Exactly solvable pieces for the SU(5) Heisenberg model on the anisotropic triangular lattice, J = (1, 1/2)

SU(5) spins, each with five colours, sit on the infinite anisotropic triangular lattice. Its 2D cell has one site (A), and A(0,1) is A shifted by (0,1) cells. Each cell's three bonds form two symmetry classes:
class 1, J₁ = 1: A–A(0,1), A–A(1,−1) (making a connected net)
class 2, J₂ = 1/2: A–A(1,0) (making chains)
H = Σ J Pᵢⱼ counts each bond once, and Pᵢⱼ swaps two sites' colours. Bound the ground-state energy per site, e.

Decimal bounds are rounded outwards (lower ones down, upper ones up). Gaps and percentages come from the printed numbers.

Let pₖ be the mean of ⟨P⟩ over class k. The classes have 2 and 1 bonds per site, so e = 2p₁ + (1/2)p₂. An operator inequality on a small piece, averaged over its symmetry copies, constrains p₁ and p₂ in any state. Minimizing e under such constraints gives a lower bound. A piece's sites are numbered as listed. The sum C of all swaps within a set equals Σ (column − row) over the boxes of its Young diagram, which has at most five rows, and subsets' diagrams combine by the Littlewood–Richardson rule. Diagrams are given by row lengths, in the order of the C terms.

Single bonds allow −1 ≤ p₁, p₂ ≤ 1, so e ≥ −5/2, with the optimum p = (−1, −1).

Stars.
(a) On the six-arm star {A, A(1,0), A(−1,0), A(0,1), A(0,−1), A(1,−1), A(−1,1)}, P₁₂+P₁₃+P₁₄+P₁₅+P₁₆+P₁₇ = C(1…7) − C(2…7) has minimum −4, at [2,2,1³] [2,2,1,1] (C = −9, −5) and [3,1⁴] [3,1³] (C = −7, −3), and next −3, for example at [2³,1] [2³] (C = −6, −3). Its bonds 1–4, 1–5, 1–6, 1–7 (class 1) and 1–2, 1–3 (class 2) give 4p₁ + 2p₂ ≥ −4, which the last optimum's −6 violates.
By p₁ ≥ −1 and (a), e = p₁ + (1/4)(4p₁ + 2p₂) ≥ −1 − 1 = −2, now at p = (−1, 0).

Simplices gain nothing, as p = (−1, 0) still satisfies the one inequality kept for these pieces: 2p₁ + p₂ ≥ −3, from equal weights on the triangle {A, A(1,0), A(0,1)}.

Complete multipartite pieces gain nothing, as p = (−1, 0) still satisfies both inequalities kept for these pieces: 4p₁ ≥ −4, from equal weights on the square {A, A(1,0), A(0,1), A(1,−1)} (opposite corners first); and 2p₁ + 2p₂ ≥ −4, from equal weights on the square {A, A(0,1), A(1,0), A(−1,1)} (opposite corners first).

Pieces with weighted inner bonds.
(b) On the triangle {A, A(0,1), A(−1,1)}, 2(P₁₂+P₁₃) − P₂₃ = 2C(1…3) − 3C(2,3) has minimum −3, at [1³] [1,1] (C = −3, −1) and [2,1] [2] (C = 0, 1), and next 3, for example at [2,1] [1,1] (C = 0, −1). Its bonds 1–2, 1–3 (class 1) and 2–3 (class 2), counted with their weights, give 4p₁ − p₂ ≥ −3, which the last optimum's −4 violates.
By (a) and (b), e = (1/3)(4p₁ + 2p₂) + (1/6)(4p₁ − p₂) ≥ −4/3 − 1/2 = −11/6, now at p = (−5/6, −1/3).

Trial states give upper bounds.
A group of n sites, antisymmetrized in n colours, has P = −1 inside. Between groups of n and m sites with s colours in common, ⟨P⟩ = s/(nm).
Colour {A, A(0,−1), A(1,−1), A(1,−2)} with 1,2,3,4 and {A(1,0), A(0,1), A(1,1), A(0,2)} with 1,2,3,5, and repeat by (2,0) and (2,−4). Then p₁ = (8 × (−1) + 8 × 3/16)/16 = −13/32 and p₂ = (2 × (−1) + 4 × 3/16 + 2 × 1/4)/8 = −3/32, so e ≤ −55/64 < −0.8593.
Colour {A, A(−1,0), A(0,−1), A(−1,1), A(−2,1)} with 1,2,3,4,5, and repeat by (2,−3) and (1,1). Then p₁ = (5 × (−1) + 5 × 1/5)/10 = −2/5 and p₂ = (2 × (−1) + 3 × 1/5)/5 = −7/25, so e ≤ −47/50 = −0.94.
Random colours have e = 1/2, and the second state gains 36/25 on that.

Each row keeps the pieces above it, except in the last column. Gaps run from the exact fractions above to the −47/50 of the second state, relative to that gain.
pieces added | inequalities kept for these pieces (the strongest for each left side) | e ≥ | gap | e ≥ from these and single bonds
single bonds | 4 | −2.5000 | 108% | −2.5000
stars | 6 | −2.0000 | 74% | −2.0000
simplices | 1 | −2.0000 | 74% | −2.5000
complete multipartite pieces | 2 | −2.0000 | 74% | −2.5000
pieces with weighted inner bonds | 30 | −1.8334 | 62% | −2.5000
Of the inequalities kept in all rows together, 34 aren't printed above, as no bound in the table needs them.

So −1.8334 ≤ e ≤ −0.9400. The second state leaves slack 46/25 in (a) and 42/25 in (b). Multiplied by 1/3 and 1/6, that is 69% and 31% of the gap of 67/75. With e ≤ −47/50, single bonds and the lettered inequalities force −0.834 ≤ p₁ ≤ −0.220; p₂ ≤ 0.560. Separable pairs have p₁ ≥ 0, so there are entangled bonds in class 1.

Varying J₂ alone needs no new inequality. The bound is then a broken line:
J₂ | optimal p | e ≥
0 to 1 | (−5/6, −1/3) | −5/3 − (1/3)J₂
1 to 2 | (−1/2, −1) | −1 − J₂